# Second-order perturbation theory made rigorous with dressed annihilators: one S–H σ bond and two lone pairs of ZnCl(SH)₂⁻

ZnCl(SH)₂⁻, trigonal planar at the metal. Bond lengths in Å: S5–H6 1.34. We keep 6 electrons in 4 localized RHF/def2-SVP orbitals, and freeze the other 76. Filled in the mean field: 1 = σ(S5–H6), 2 = sp(S5), 3 = p(S5). Empty: 4 = σ*(S5–H6).

H = Σ h_pq E_pq + ½ Σ (pq|rs) (E_pq E_rs − δ_qr E_ps), where E_pq = a†_p↑ a_q↑ + a†_p↓ a_q↓. It is defined by these rounded integrals, in units of 10 millihartree, with h_pq = h_qp and (pq|rs) = (qp|rs) = (rs|pq). Any others are zero.
h11 = −259, h22 = −246, h33 = −219, h44 = −187, h12 = −20, h14 = −20, h24 = −10
(11|11) = 62, (11|22) = 37, (11|33) = 39, (11|44) = 54, (22|22) = 56, (22|33) = 43, (22|44) = 39, (33|33) = 46, (33|44) = 38, (44|44) = 53
(12|12) = 2, (13|13) = 2, (14|14) = 13, (23|23) = 6, (24|24) = 4, (34|34) = 2
(11|12) = 3, (11|14) = −5, (11|24) = 5, (22|12) = 2, (22|14) = 8, (33|12) = 2, (33|14) = 7, (33|24) = 1, (44|12) = 2, (44|14) = −5, (44|24) = 3
(12|14) = 1, (12|24) = 2, (13|23) = 2, (13|34) = 2, (14|24) = −1, (23|34) = 1

Proved bounds are rounded outwards, and the gaps between them come from the printed numbers. Means, estimates and other approximate numbers below are rounded one at a time, so a list of them can miss its exact total in the last digit, and one that shows as zero may just be small.

The aim is to bound the lowest energy E of 6 electrons from below. The plan, which follows Hastings, is to square operators that annihilate the ground state to first order in the repulsion. Write E12 for E_pq with p = 1 and q = 2, n1 = E11, T12 = E12 + E21, a1 = a_1↑ and |A|² = A†A.

## Normal order about the mean field

The mean-field determinant Φ = |2220⟩ has the energy −828, which is worked out below. Let i and j run over its filled orbitals and a and b over its empty ones, and count holes and excited electrons by x1 = 2 − n1, x2 = 2 − n2, x3 = 2 − n3 and x4 = n4. Then
H = −828 + F + V + V† + W,
where V = ½ Σ (ia|jb) E_ai E_bj excites two electrons:
V = 6.5 E41² − E41E42 + 2 E42² + E43²
W is the rest of the repulsion, written with operators X_pq (p ≤ q) that give zero on Φ: the de-excitations E_ia, the T_ij and T_ab, and δn_p, which is n_p less its value in Φ. It is Σ (pq|rs) X_pq† X_rs, with a factor ½ on each term in which neither X is a de-excitation. That leaves a one-electron operator F. It is the Fock operator, measured from Φ,
49 x1 + 38 x2 + 17 x3 + 56 x4 − 13 T12 + T14
less the self-repulsion that W gives to a single hole or excited electron, which is ½ Σ_k (ik|kj) or ½ Σ_c (ac|cb), summed over the orbitals on its own side:
F = 16 x1 + 6 x2 − 10 x3 + 29.5 x4 − 9.5 T12 + T14

## A trial state

H is small enough to diagonalize numerically, so we use the ground state and its energy to choose a short trial state, allowing up to seven configurations and 26 determinants in all. For an upper bound, mix these configurations, where |↑↓22⟩ means a†_1↑ a†_2↓ a†_3↑ a†_3↓ a†_4↑ a†_4↓ acting on the vacuum, and so on:
φ1 = |2220⟩
φ2 = |0222⟩
φ3 = |2022⟩
φ4 = |↑↓22⟩ − |↓↑22⟩
φ5 = |2202⟩
The determinant |2220⟩ has the energy −2·259 − 2·246 − 2·219 + 62 + 56 + 46 + 4·37 + 4·39 + 4·43 − 2·2 − 2·2 − 2·6 = −828. By the Slater–Condon rules, the lower triangle of ⟨φi|H + 828|φj⟩ is
φ1: 0
φ2: 13, 135
φ3: 4, 2, 149
φ4: 2, −22, −20, 244
φ5: 2, 2, 6, −4, 97
Take ψ = 50 φ1 − 5 φ2 − φ3 − φ4 − φ5. Then ⟨ψ|H + 828|ψ⟩ = −3651 and ⟨ψ|ψ⟩ = 2529, so E ≤ −828 − 3651/2529 ≤ −829.44.

For comparison, second-order perturbation theory lowers the energy by Σ (ia|jb)(2 (ia|jb) − (ib|ja))/(ε_a + ε_b − ε_i − ε_j). With the diagonal of the Fock matrix as ε, and one term for each set of orbitals, that is 169/210 + 2/199 + 16/188 + 4/146 ≈ 0.93. It is an estimate, and not a bound in either direction.

## Dropping the rest of the repulsion

W gives zero on Φ, so dropping it costs nothing at first order. But it has to be nonnegative, and the factor ½, or the rounding of the integrals, can spoil that. Here T13² has the coefficient 1, |E34|² has 2 and each of their cross terms 2, whose square is more than the product. Add a little of some |X|², and pay for that out of F, using |E_ia|² ≤ x_i + x_a, δn_p² ≤ 2 x_p, and T_pq² ≤ 2 x_p + 2 x_q for two filled or two empty orbitals. Where W has some to spare, it can give to F instead, because an integer q has q² ≥ ±q. We tune these amounts numerically for the best bound, together with the weights of the squares in the next section.

Since the δn add up to zero, δn4 can be eliminated, and an exact Cholesky factorization of the coefficients then shows that
W + 0.6 δn2² + 3.4 δn3² + 0.3 δn4² + 0.6 T12² + 0.8 T13² + 0.3|E34|² − 1.7 δn1² ≥ 0.
The terms after W are at most 1.1 x1 + 2.4 x2 + 8.7 x3 + 0.9 x4, which comes out of F.

## Dressing the annihilators

To first order the ground state is (1 − ½ Σ t_iajb E_ai E_bj) Φ, for some amplitudes t. To that order it is annihilated by a_a + θ_a and by a_i† + θ_i, where
θ_a = Σ t_iajb a_i E_bj (summed over i, j, b) and θ_i = −Σ t_iajb a_a† E_bj (summed over a, j, b).
Square each of these with a weight w_p, and add its partner w_p |θ_p†|², and the same for spin down. The squares contain w_p x_p, which comes out of F. Their cross terms add up to exactly V + V† if
t_iajb = (ia|jb)/(w_i + w_a + w_j + w_b).
What remains is the anticommutator w_p (θ†θ + θθ†), in which the partner has cancelled the terms with six fermion operators. To bound it, expand θ = Σ c_m m, where each m is a different product of three operators that create holes or excited electrons. Each m†m + mm† is at most 1. If m and m′ have no factor in common, m† anticommutes with m′. If they share one or two factors, their cross terms are at most ½ |c c′| or |c c′| times the number of holes and excited electrons in the spin orbitals that they don't share.

The constants add up to the second-order formula with w_a in place of ε_a and −w_i in place of ε_i, so the weights should be as large as F allows. Its coefficients of x, after paying for W, are (14.9, 3.6, −18.7, 28.6). There are as many holes as excited electrons, so a chemical potential can move any amount from one side to the other. Only the sums w_i + w_a matter, and the tightest limit is about w3 + w4 ≤ 9.9. It can be worth exceeding a limit, but then the leftover one-electron operator goes negative, and that is paid for below. To avoid that, some must also be kept back for the cross terms, and a term b T_pq between two filled or two empty orbitals needs the amounts kept back from them to have a product of about b² or more. We alternate between tuning and adjusting what is kept back for the cross terms, and stop after three adjustments. Tuning the weights numerically, together with the changes to W, gives
w1 = 27, w2 = 11, w3 = 4.9, w4 = 4.9
The second-order formula then gives 169/63.8 + 2/47.8 + 16/31.8 + 4/19.6 ≈ 3.40.
With Σ for the sum over the two spins, and rounding up,
θ1 = −(13/63.8) a4†E41 + (1/47.8) a4†E42
27 Σ (θ1†θ1 + θ1θ1†) ≤ 2.27 + 0.12 x1 + 0.12 x2
θ2 = (1/47.8) a4†E41 − (4/31.8) a4†E42
11 Σ (θ2†θ2 + θ2θ2†) ≤ 0.36 + 0.03 x1 + 0.03 x2
θ3 = −(2/19.6) a4†E43
4.9 Σ (θ3†θ3 + θ3θ3†) ≤ 0.11
θ4 = (13/63.8) a1E41 − (1/47.8) a1E42 − (1/47.8) a2E41 + (4/31.8) a2E42 + (2/19.6) a3E43
4.9 Σ (θ4†θ4 + θ4θ4†) ≤ 0.68 + 0.31 x1 + 0.27 x2 + 0.19 x3

Subtracting all this leaves the one-electron operator
−12.56 x1 − 7.82 x2 − 23.79 x3 + 23.7 x4 − 9.5 T12 + T14
It is zero in Φ. Filling the lowest eigenvectors of its matrix, with their eigenvalues bounded in exact arithmetic, shows that it is never below −0.36. Hence
E ≥ −828 − 2.27 − 0.36 − 0.11 − 0.68 − 0.36 = −831.78

The lower bound is at most 2.34 below the upper bound. Evaluating each nonnegative part in ψ shows where that slack lies.

| part | slack |
| --- | --- |
| the squares of the dressed operators | 1.16 |
| their partners | 0.03 |
| the bounds on the anticommutators | 0.04 |
| the dropped W, and the bounds on the terms added to it | 0.58 |
| the leftover one-electron operator | 0.52 |
| rounding of the total and of the rows above | 0.01 |

We also tried keeping parts of |E14|² and |E24|² back from W and dressing them too, but tuning showed that little or nothing is worth keeping, so we stay with the simpler proof. For such a try we roughly estimate each de-excitation's gain, and take up to four, in the order of their orbitals, from those whose estimates are over 8% of the largest.

## Result

So −831.78 ≤ E ≤ −829.44 is proved for this Hamiltonian. The window is 2.34 wide (about 23 millihartree), against the 1.44 by which the upper bound lies below the mean-field determinant. Diagonalizing in floating point gives E ≈ −829.48, which isn't part of the proof.

# The same method for one C–C σ bond and one C–O π bond of biacetyl

Biacetyl (C₄H₆O₂, SMILES CC(=O)C(C)=O, with its heavy atoms numbered from the left). Bond lengths in Å: C2–O3 1.21; C2–C4 1.54. We keep 4 electrons in 4 localized RHF/6-31G orbitals, and freeze the other 42. Filled in the mean field: 1 = σ(C2–C4), 2 = π(C2–O3). Empty: 3 = π*(C2–O3), 4 = σ*(C2–C4).

H = Σ h_pq E_pq + ½ Σ (pq|rs) (E_pq E_rs − δ_qr E_ps), where E_pq = a†_p↑ a_q↑ + a†_p↓ a_q↓. It is defined by these rounded integrals, in units of 10 millihartree, with h_pq = h_qp and (pq|rs) = (qp|rs) = (rs|pq). Any others are zero.
h11 = −223, h22 = −181, h33 = −152, h44 = −125, h14 = −13, h23 = −8
(11|11) = 70, (11|22) = 35, (11|33) = 44, (11|44) = 63, (22|22) = 57, (22|33) = 52, (22|44) = 36, (33|33) = 56, (33|44) = 44, (44|44) = 62
(12|12) = 1, (13|13) = 3, (14|14) = 15, (23|23) = 16, (24|24) = 1, (34|34) = 2
(11|23) = 9, (22|14) = 7, (22|23) = −9, (33|14) = 10, (33|23) = 1, (44|23) = 8
(12|13) = 2, (12|24) = 1, (12|34) = 2, (13|24) = 1, (13|34) = 2, (14|23) = 3, (24|34) = 1

The aim is to bound the lowest energy E of 4 electrons from below.

## Normal order about the mean field

The mean-field determinant Φ = |2200⟩ has the energy −543, which is worked out below. Let i and j run over its filled orbitals and a and b over its empty ones, and count holes and excited electrons by x1 = 2 − n1, x2 = 2 − n2, x3 = n3 and x4 = n4. Then
H = −543 + F + V + V† + W,
where V = ½ Σ (ia|jb) E_ai E_bj excites two electrons:
V = 1.5 E31² + E31E42 + 7.5 E41² + 3 E41E32 + 8 E32² + 0.5 E42²
W is the rest of the repulsion, written with operators X_pq (p ≤ q) that give zero on Φ: the de-excitations E_ia, the T_ij and T_ab, and δn_p, which is n_p less its value in Φ. That leaves a one-electron operator F. It is the Fock operator, measured from Φ,
84 x1 + 55 x2 + 21 x3 + 57 x4 − T23
less the self-repulsion that W gives to a single hole or excited electron, which is ½ Σ_k (ik|kj) or ½ Σ_c (ac|cb), summed over the orbitals on its own side:
F = 48.5 x1 + 26 x2 − 8 x3 + 25 x4 − T23

## A trial state

H is small enough to diagonalize numerically, so we use the ground state and its energy to choose a short trial state, allowing up to seven configurations and 26 determinants in all. For an upper bound, mix these configurations, where |2↑↓0⟩ means a†_1↑ a†_1↓ a†_2↑ a†_3↓ acting on the vacuum, and so on:
φ1 = |2200⟩
φ2 = |2020⟩
φ3 = |0202⟩
φ4 = |2↑↓0⟩ − |2↓↑0⟩
φ5 = |↑↑↓↓⟩ − 2|↑↓↑↓⟩ + |↑↓↓↑⟩ + |↓↑↑↓⟩ − 2|↓↑↓↑⟩ + |↓↓↑↑⟩
φ6 = |0022⟩
φ7 = |0220⟩
The determinant |2200⟩ has the energy −2·223 − 2·181 + 70 + 57 + 4·35 − 2·1 = −543. By the Slater–Condon rules, the lower triangle of ⟨φi|H + 543|φj⟩ is
φ1: 0
φ2: 16, 89
φ3: 15, 0, 192
φ4: −2, 18, 0, 112
φ5: 18, 6, 6, 18, 1788
φ6: 0, 15, 16, 0, 18, 279
φ7: 3, 1, 2, −4, −12, 1, 166
Take ψ = 200 φ1 − 36 φ2 − 15 φ3 + 9 φ4 − 2 φ5 + 3 φ6 − 3 φ7. Then ⟨ψ|H + 543|ψ⟩ = −182361 and ⟨ψ|ψ⟩ = 41749, so E ≤ −543 − 182361/41749 ≤ −547.36.

For comparison, second-order perturbation theory lowers the energy by Σ (ia|jb)(2 (ia|jb) − (ib|ja))/(ε_a + ε_b − ε_i − ε_j). With the diagonal of the Fock matrix as ε, and one term for each set of orbitals, that is 9/210 + 28/217 + 225/282 + 256/152 + 1/224 ≈ 2.66.

## Dropping the rest of the repulsion

W gives zero on Φ, so dropping it costs nothing at first order. But it has to be nonnegative, and the factor ½, or the rounding of the integrals, can spoil that. Here T12² has the coefficient 0.5, |E13|² has 3 and each of their cross terms 2, whose square is more than the product. Add a little of some |X|², and pay for that out of F, using |E_ia|² ≤ x_i + x_a, δn_p² ≤ 2 x_p, and T_pq² ≤ 2 x_p + 2 x_q for two filled or two empty orbitals. Where W has some to spare, it can give to F instead, because an integer q has q² ≥ ±q.

Since the δn add up to zero, δn4 can be eliminated, and an exact Cholesky factorization of the coefficients then shows that
W + 2.6 δn2² + 2.1 δn4² + 0.7 T12² + 1.7|E13|² + 0.5|E14|² + 0.9|E24|² + 0.2 T34² − 0.3 δn3² ≥ 0.
The terms after W are at most 3.6 x1 + 7.5 x2 + 1.8 x3 + 6 x4, which comes out of F.

## Dressing the annihilators

The constants add up to the second-order formula with w_a in place of ε_a and −w_i in place of ε_i, so the weights should be as large as F allows. Its coefficients of x, after paying for W, are (44.9, 18.5, −9.8, 19). Only the sums w_i + w_a matter, and the tightest limit is about w2 + w3 ≤ 8.7. It can be worth exceeding a limit, but then the leftover one-electron operator goes negative, and that is paid for below. Tuning the weights numerically, together with the changes to W, gives
w1 = 31, w2 = 4.3, w3 = 4.3, w4 = 30
The second-order formula then gives 9/70.6 + 28/69.6 + 225/122 + 256/17.2 + 1/68.6 ≈ 17.27.
With Σ for the sum over the two spins, and rounding up,
θ1 = −(3/70.6) a3†E31 − (1/69.6) a3†E42 − (15/122) a4†E41 − (3/69.6) a4†E32
31 Σ (θ1†θ1 + θ1θ1†) ≤ 1.23 + 0.23 x1 + 0.28 x2 + 0.45 x3 + 0.42 x4
θ2 = −(3/69.6) a3†E41 − (16/17.2) a3†E32 − (1/69.6) a4†E31 − (1/68.6) a4†E42
4.3 Σ (θ2†θ2 + θ2θ2†) ≤ 7.47 + 0.19 x1 + 0.18 x2 + 0.24 x3 + 0.25 x4
θ3 = (3/70.6) a1E31 + (1/69.6) a1E42 + (3/69.6) a2E41 + (16/17.2) a2E32
4.3 Σ (θ3†θ3 + θ3θ3†) ≤ 7.49 + 0.36 x1 + 0.36 x2 + 0.19 x3 + 0.19 x4
θ4 = (15/122) a1E41 + (3/69.6) a1E32 + (1/69.6) a2E31 + (1/68.6) a2E42
30 Σ (θ4†θ4 + θ4θ4†) ≤ 1.1 + 0.27 x1 + 0.29 x2 + 0.23 x3 + 0.18 x4

Subtracting all this leaves the one-electron operator
12.85 x1 + 13.09 x2 − 15.21 x3 − 12.04 x4 − T23
It is zero in Φ. Filling the lowest eigenvectors of its matrix, with their eigenvalues bounded in exact arithmetic, shows that it is never below −5.04. Hence
E ≥ −543 − 1.23 − 7.47 − 7.49 − 1.1 − 5.04 = −565.33

The lower bound is at most 17.97 below the upper bound.

| part | slack |
| --- | --- |
| the squares of the dressed operators | 9.83 |
| their partners | 0.49 |
| the bounds on the anticommutators | 0.27 |
| the dropped W, and the bounds on the terms added to it | 2.60 |
| the leftover one-electron operator | 4.76 |
| rounding of the total and of the rows above | 0.02 |

We also tried keeping part of |E23|² back from W and dressing it too, but tuning showed that little or nothing is worth keeping, so we stay with the simpler proof.

## Result

So −565.33 ≤ E ≤ −547.36 is proved for this Hamiltonian. The window is 17.97 wide (about 180 millihartree), against the 4.36 by which the upper bound lies below the mean-field determinant. Diagonalizing in floating point gives E ≈ −547.40, which isn't part of the proof.

# The same method for one N–H σ bond and two lone pairs of methylhydrazine

Methylhydrazine (CH₆N₂, SMILES CNN, with its heavy atoms numbered from the left). Bond lengths in Å: N2–H7 1.02. We keep 6 electrons in 4 localized RHF/cc-pVDZ orbitals, and freeze the other 20. Filled in the mean field: 1 = sp(N2), 2 = sp(N3), 3 = σ(N2–H7). Empty: 4 = σ*(N2–H7).

H = Σ h_pq E_pq + ½ Σ (pq|rs) (E_pq E_rs − δ_qr E_ps), where E_pq = a†_p↑ a_q↑ + a†_p↓ a_q↓. It is defined by these rounded integrals, in millihartree, with h_pq = h_qp and (pq|rs) = (qp|rs) = (rs|pq). Any others are zero.
h11 = −2832, h22 = −2384, h33 = −3189, h44 = −2121, h12 = −11, h13 = −145, h14 = −42, h23 = −32, h24 = −9, h34 = −368
(11|11) = 728, (11|22) = 300, (11|33) = 533, (11|44) = 507, (22|22) = 726, (22|33) = 291, (22|44) = 276, (33|33) = 779, (33|44) = 681, (44|44) = 661
(12|12) = 1, (13|13) = 38, (14|14) = 30, (23|23) = 1, (24|24) = 2, (34|34) = 168
(11|12) = −3, (11|13) = 39, (11|14) = 4, (11|23) = −2, (11|24) = 6, (11|34) = 139, (22|12) = −2, (22|13) = −4, (22|14) = −5, (22|23) = 6, (22|24) = −16, (22|34) = 30, (33|13) = 13, (33|14) = 30, (33|23) = −14, (33|24) = 8, (33|34) = 55, (44|13) = 7, (44|14) = 23, (44|23) = −12, (44|24) = 10, (44|34) = 21
(12|13) = −1, (13|14) = 25, (13|23) = −1, (13|24) = −1, (13|34) = 14, (14|23) = −2, (14|24) = −1, (14|34) = −8, (23|34) = 3, (24|34) = −5

The aim is to bound the lowest energy E of 6 electrons from below.

## Normal order about the mean field

The mean-field determinant Φ = |2220⟩ has the energy −10161, which is worked out below. Let i and j run over its filled orbitals and a and b over its empty ones, and count holes and excited electrons by x1 = 2 − n1, x2 = 2 − n2, x3 = 2 − n3 and x4 = n4. Then
H = −10161 + F + V + V† + W,
where V = ½ Σ (ia|jb) E_ai E_bj excites two electrons:
V = 15 E41² − E41E42 − 8 E41E43 + E42² − 5 E42E43 + 84 E43²
W is the rest of the repulsion, written with operators X_pq (p ≤ q) that give zero on Φ: the de-excitations E_ia, the T_ij and T_ab, and δn_p, which is n_p less its value in Φ. That leaves a one-electron operator F. It is the Fock operator, measured from Φ,
477 x1 + 478 x2 + 801 x3 + 607 x4 − 15 T12 − 101 T13 − 2 T14 − 43 T23
less the self-repulsion that W gives to a single hole or excited electron, which is ½ Σ_k (ik|kj) or ½ Σ_c (ac|cb), summed over the orbitals on its own side:
F = 93.5 x1 + 114 x2 + 392 x3 + 276.5 x4 − 18 T12 − 75 T13 − 2 T14 − 47.5 T23

## A trial state

H is small enough to diagonalize numerically, so we use the ground state and its energy to choose a short trial state, allowing up to seven configurations and 26 determinants in all. For an upper bound, mix these configurations, where |↑2↓2⟩ means a†_1↑ a†_2↑ a†_2↓ a†_3↓ a†_4↑ a†_4↓ acting on the vacuum, and so on:
φ1 = |2220⟩
φ2 = |2202⟩
φ3 = |0222⟩
φ4 = |↑2↓2⟩ − |↓2↑2⟩
The determinant |2220⟩ has the energy −2·2832 − 2·2384 − 2·3189 + 728 + 726 + 779 + 4·300 + 4·533 + 4·291 − 2·1 − 2·38 − 2·1 = −10161. By the Slater–Condon rules, the lower triangle of ⟨φi|H + 10161|φj⟩ is
φ1: 0
φ2: 168, 1868
φ3: 30, 38, 1589
φ4: 16, −184, −236, 3092
Take ψ = 100 φ1 − 9 φ2 − 2 φ3 − φ4. Then ⟨ψ|H + 10161|ψ⟩ = −159732 and ⟨ψ|ψ⟩ = 10087, so E ≤ −10161 − 159732/10087 ≤ −10176.8.

For comparison, second-order perturbation theory lowers the energy by Σ (ia|jb)(2 (ia|jb) − (ib|ja))/(ε_a + ε_b − ε_i − ε_j). With the diagonal of the Fock matrix as ε, and one term for each set of orbitals, that is 900/2168 + 2/2169 + 128/2492 + 4/2170 + 50/2493 + 28224/2816 ≈ 10.5.

## Dropping the rest of the repulsion

W gives zero on Φ, so dropping it costs nothing at first order. But it has to be nonnegative, and the factor ½, or the rounding of the integrals, can spoil that. Here T13² has the coefficient 19, |E14|² has 30 and each of their cross terms 25, whose square is more than the product. Add a little of some |X|², and pay for that out of F, using |E_ia|² ≤ x_i + x_a, δn_p² ≤ 2 x_p, and T_pq² ≤ 2 x_p + 2 x_q for two filled or two empty orbitals. Where W has some to spare, it can give to F instead, because an integer q has q² ≥ ±q.

Since the δn add up to zero, δn4 can be eliminated, and an exact Cholesky factorization of the coefficients then shows that
W + δn2² + T12² + 4 T13² + 12|E14|² + T23² + 2|E24|² − 20 δn1² − 21 δn3² − 32(δn3 + δn4)² ≥ 0.
Use (δn3 + δn4)² ≥ −x3 + x4. The terms after W are at most 2 x1 + 8 x2 + 21 x3 − 18 x4, which comes out of F.

## Dressing the annihilators

The constants add up to the second-order formula with w_a in place of ε_a and −w_i in place of ε_i, so the weights should be as large as F allows. Its coefficients of x, after paying for W, are (91.5, 106, 371, 294.5). Only the sums w_i + w_a matter, and the tightest limit is about w1 + w4 ≤ 386. It can be worth exceeding a limit, but then the leftover one-electron operator goes negative, and that is paid for below. Tuning the weights numerically, together with the changes to W, gives
w1 = 151, w2 = 63, w3 = 554, w4 = 63
The second-order formula then gives 900/428 + 2/340 + 128/831 + 4/252 + 50/743 + 28224/1234 ≈ 25.2.
With Σ for the sum over the two spins, and rounding up,
θ1 = −(30/428) a4†E41 + (1/340) a4†E42 + (8/831) a4†E43
151 Σ (θ1†θ1 + θ1θ1†) ≤ 1.6 + 0.2 x1 + 0.1 x2 + 0.2 x3
θ2 = (1/340) a4†E41 − (2/252) a4†E42 + (5/743) a4†E43
63 Σ (θ2†θ2 + θ2θ2†) ≤ 0.1 + 0.1 x1 + 0.1 x2 + 0.1 x3
θ3 = (8/831) a4†E41 + (5/743) a4†E42 − (168/1234) a4†E43
554 Σ (θ3†θ3 + θ3θ3†) ≤ 20.7 + 0.8 x1 + 0.6 x2 + 1.3 x3
θ4 = (30/428) a1E41 − (1/340) a1E42 − (8/831) a1E43 − (1/340) a2E41 + (2/252) a2E42 − (5/743) a2E43 − (8/831) a3E41 − (5/743) a3E42 + (168/1234) a3E43
63 Σ (θ4†θ4 + θ4θ4†) ≤ 3 + 1.1 x1 + 0.4 x2 + 1.2 x3

Subtracting all this leaves the one-electron operator
−61.7 x1 + 41.8 x2 − 185.8 x3 + 231.5 x4 − 18 T12 − 75 T13 − 2 T14 − 47.5 T23
It is zero in Φ. Filling the lowest eigenvectors of its matrix, with their eigenvalues bounded in exact arithmetic, shows that it is never below −0.3. Hence
E ≥ −10161 − 1.6 − 0.1 − 20.7 − 3 − 0.3 = −10186.7

The lower bound is at most 9.9 below the upper bound.

| part | slack |
| --- | --- |
| the squares of the dressed operators | 3.8 |
| their partners | 0.2 |
| the bounds on the anticommutators | 0.3 |
| the dropped W, and the bounds on the terms added to it | 4.8 |
| the leftover one-electron operator | 0.9 |
| rounding of the total and of the rows above | −0.1 |

We also tried keeping part of |E34|² back from W and dressing it too, but that raised the bound by only about 0.7, so we stay with the simpler proof.

## Result

So −10186.7 ≤ E ≤ −10176.8 is proved for this Hamiltonian. The window is 9.9 millihartree wide, against the 15.8 by which the upper bound lies below the mean-field determinant. Diagonalizing in floating point gives E ≈ −10177.0, which isn't part of the proof.

# The same method for one N–H σ bond and two lone pairs of methylhydrazine with its N2–H7 bond stretched to 1.35 Å

Methylhydrazine (CH₆N₂, SMILES CNN, with its heavy atoms numbered from the left), with its N2–H7 bond stretched from 1.02 to 1.35 Å. We keep 6 electrons in 4 localized RHF/cc-pVDZ orbitals, and freeze the other 20. Filled in the mean field: 1 = sp(N2), 2 = sp(N3), 3 = σ(N2–H7). Empty: 4 = σ*(N2–H7).

H = Σ h_pq E_pq + ½ Σ (pq|rs) (E_pq E_rs − δ_qr E_ps), where E_pq = a†_p↑ a_q↑ + a†_p↓ a_q↓. It is defined by these rounded integrals, in millihartree, with h_pq = h_qp and (pq|rs) = (qp|rs) = (rs|pq). Any others are zero.
h11 = −2796, h22 = −2358, h33 = −2723, h44 = −2159, h12 = −18, h13 = −159, h14 = −50, h23 = −58, h24 = −6, h34 = −406
(11|11) = 754, (11|22) = 299, (11|33) = 482, (11|44) = 485, (22|22) = 726, (22|33) = 278, (22|44) = 271, (33|33) = 635, (33|44) = 594, (44|44) = 605
(12|12) = 1, (13|13) = 31, (14|14) = 33, (23|23) = 2, (24|24) = 4, (34|34) = 176
(11|12) = −4, (11|13) = 27, (11|14) = 5, (11|23) = 6, (11|24) = 10, (11|34) = 156, (22|12) = −2, (22|13) = −3, (22|14) = −4, (22|23) = 5, (22|24) = −32, (22|34) = 39, (33|13) = 29, (33|14) = 31, (33|23) = −6, (33|24) = 15, (33|34) = 43, (44|12) = −1, (44|13) = 21, (44|14) = 24, (44|23) = −6, (44|24) = 17, (44|34) = 23
(12|13) = 1, (12|14) = 1, (12|34) = −1, (13|14) = 28, (13|23) = −1, (13|34) = 9, (14|23) = −2, (14|34) = −1, (23|34) = 9, (24|34) = −5

The aim is to bound the lowest energy E of 6 electrons from below.

## Normal order about the mean field

The mean-field determinant Φ = |2220⟩ has the energy −9471, which is worked out below. Let i and j run over its filled orbitals and a and b over its empty ones, and count holes and excited electrons by x1 = 2 − n1, x2 = 2 − n2, x3 = 2 − n3 and x4 = n4. Then
H = −9471 + F + V + V† + W,
where V = ½ Σ (ia|jb) E_ai E_bj excites two electrons:
V = 16.5 E41² − E41E43 + 2 E42² − 5 E42E43 + 88 E43²
W is the rest of the repulsion, written with operators X_pq (p ≤ q) that give zero on Φ: the de-excitations E_ia, the T_ij and T_ab, and δn_p, which is n_p less its value in Φ. That leaves a one-electron operator F. It is the Fock operator, measured from Φ,
512 x1 + 481 x2 + 601 x3 + 328 x4 − 23 T12 − 109 T13 − 48 T23 + 2 T24 − T34
less the self-repulsion that W gives to a single hole or excited electron, which is ½ Σ_k (ik|kj) or ½ Σ_c (ac|cb), summed over the orbitals on its own side:
F = 119 x1 + 116.5 x2 + 267 x3 + 25.5 x4 − 26.5 T12 − 81 T13 − 48 T23 + 2 T24 − T34

## A trial state

H is small enough to diagonalize numerically, so we use the ground state and its energy to choose a short trial state, allowing up to seven configurations and 26 determinants in all. For an upper bound, mix these configurations, where |↑2↓2⟩ means a†_1↑ a†_2↑ a†_2↓ a†_3↓ a†_4↑ a†_4↓ acting on the vacuum, and so on:
φ1 = |2220⟩
φ2 = |2202⟩
φ3 = |0222⟩
φ4 = |↑2↓2⟩ − |↓2↑2⟩
The determinant |2220⟩ has the energy −2·2796 − 2·2358 − 2·2723 + 754 + 726 + 635 + 4·299 + 4·482 + 4·278 − 2·1 − 2·31 − 2·2 = −9471. By the Slater–Condon rules, the lower triangle of ⟨φi|H + 9471|φj⟩ is
φ1: 0
φ2: 176, 1074
φ3: 33, 31, 1165
φ4: 2, −190, −186, 1876
Take ψ = 50 φ1 − 8 φ2 − φ3 − φ4. Then ⟨ψ|H + 9471|ψ⟩ = −75439 and ⟨ψ|ψ⟩ = 2567, so E ≤ −9471 − 75439/2567 ≤ −9500.3.

For comparison, second-order perturbation theory lowers the energy by Σ (ia|jb)(2 (ia|jb) − (ib|ja))/(ε_a + ε_b − ε_i − ε_j). With the diagonal of the Fock matrix as ε, and one term for each set of orbitals, that is 1089/1680 + 2/1769 + 16/1618 + 50/1738 + 30976/1858 ≈ 17.4.

## Dropping the rest of the repulsion

W gives zero on Φ, so dropping it costs nothing at first order. But it has to be nonnegative, and the factor ½, or the rounding of the integrals, can spoil that. Here T13² has the coefficient 15.5, |E14|² has 33 and each of their cross terms 28, whose square is more than the product. Add a little of some |X|², and pay for that out of F, using |E_ia|² ≤ x_i + x_a, δn_p² ≤ 2 x_p, and T_pq² ≤ 2 x_p + 2 x_q for two filled or two empty orbitals. Where W has some to spare, it can give to F instead, because an integer q has q² ≥ ±q.

Since the δn add up to zero, δn4 can be eliminated, and an exact Cholesky factorization of the coefficients then shows that
W + 7 T13² + 10|E14|² + 2 T23² + 5|E24|² − 24 δn1² − 22 δn2² − 16 δn3² − 28(δn3 + δn4)² ≥ 0.
Use (δn3 + δn4)² ≥ −x3 + x4. The terms after W are at most −13 x2 + 30 x3 − 13 x4, which comes out of F.

## Dressing the annihilators

The constants add up to the second-order formula with w_a in place of ε_a and −w_i in place of ε_i, so the weights should be as large as F allows. Its coefficients of x, after paying for W, are (119, 129.5, 237, 38.5). Only the sums w_i + w_a matter, and the tightest limit is about w1 + w4 ≤ 157.5. It can be worth exceeding a limit, but then the leftover one-electron operator goes negative, and that is paid for below. Tuning the weights numerically, together with the changes to W, gives
w1 = 41, w2 = 10, w3 = 189, w4 = 10
The second-order formula then gives 1089/102 + 2/250 + 16/40 + 50/219 + 30976/398 ≈ 89.1.
With Σ for the sum over the two spins, and rounding up,
θ1 = −(33/102) a4†E41 + (1/250) a4†E43
41 Σ (θ1†θ1 + θ1θ1†) ≤ 8.6 + 0.1 x1 + 0.1 x3
θ2 = −(4/40) a4†E42 + (5/219) a4†E43
10 Σ (θ2†θ2 + θ2θ2†) ≤ 0.3 + 0.1 x2 + 0.1 x3
θ3 = (1/250) a4†E41 + (5/219) a4†E42 − (176/398) a4†E43
189 Σ (θ3†θ3 + θ3θ3†) ≤ 74.2 + 0.4 x1 + 2 x2 + 2.3 x3
θ4 = (33/102) a1E41 − (1/250) a1E43 + (4/40) a2E42 − (5/219) a2E43 − (1/250) a3E41 − (5/219) a3E42 + (176/398) a3E43
10 Σ (θ4†θ4 + θ4θ4†) ≤ 6.3 + 2 x1 + 1.2 x2 + 2.3 x3

Subtracting all this leaves the one-electron operator
75.5 x1 + 116.2 x2 + 43.2 x3 + 28.5 x4 − 26.5 T12 − 81 T13 − 48 T23 + 2 T24 − T34
It is zero in Φ. Filling the lowest eigenvectors of its matrix, with their eigenvalues bounded in exact arithmetic, shows that it is never below −1.1. Hence
E ≥ −9471 − 8.6 − 0.3 − 74.2 − 6.3 − 1.1 = −9561.5

The lower bound is at most 61.2 below the upper bound.

| part | slack |
| --- | --- |
| the squares of the dressed operators | 40.8 |
| their partners | 2.0 |
| the bounds on the anticommutators | 0.8 |
| the dropped W, and the bounds on the terms added to it | 13.8 |
| the leftover one-electron operator | 3.8 |

We also tried keeping parts of |E14|² and |E34|² back from W and dressing them too, but that raised the bound by only about 5.7, so we stay with the simpler proof.

## Result

So −9561.5 ≤ E ≤ −9500.3 is proved for this Hamiltonian. The window is 61.2 millihartree wide, against the 29.3 by which the upper bound lies below the mean-field determinant. Diagonalizing in floating point gives E ≈ −9500.8, which isn't part of the proof.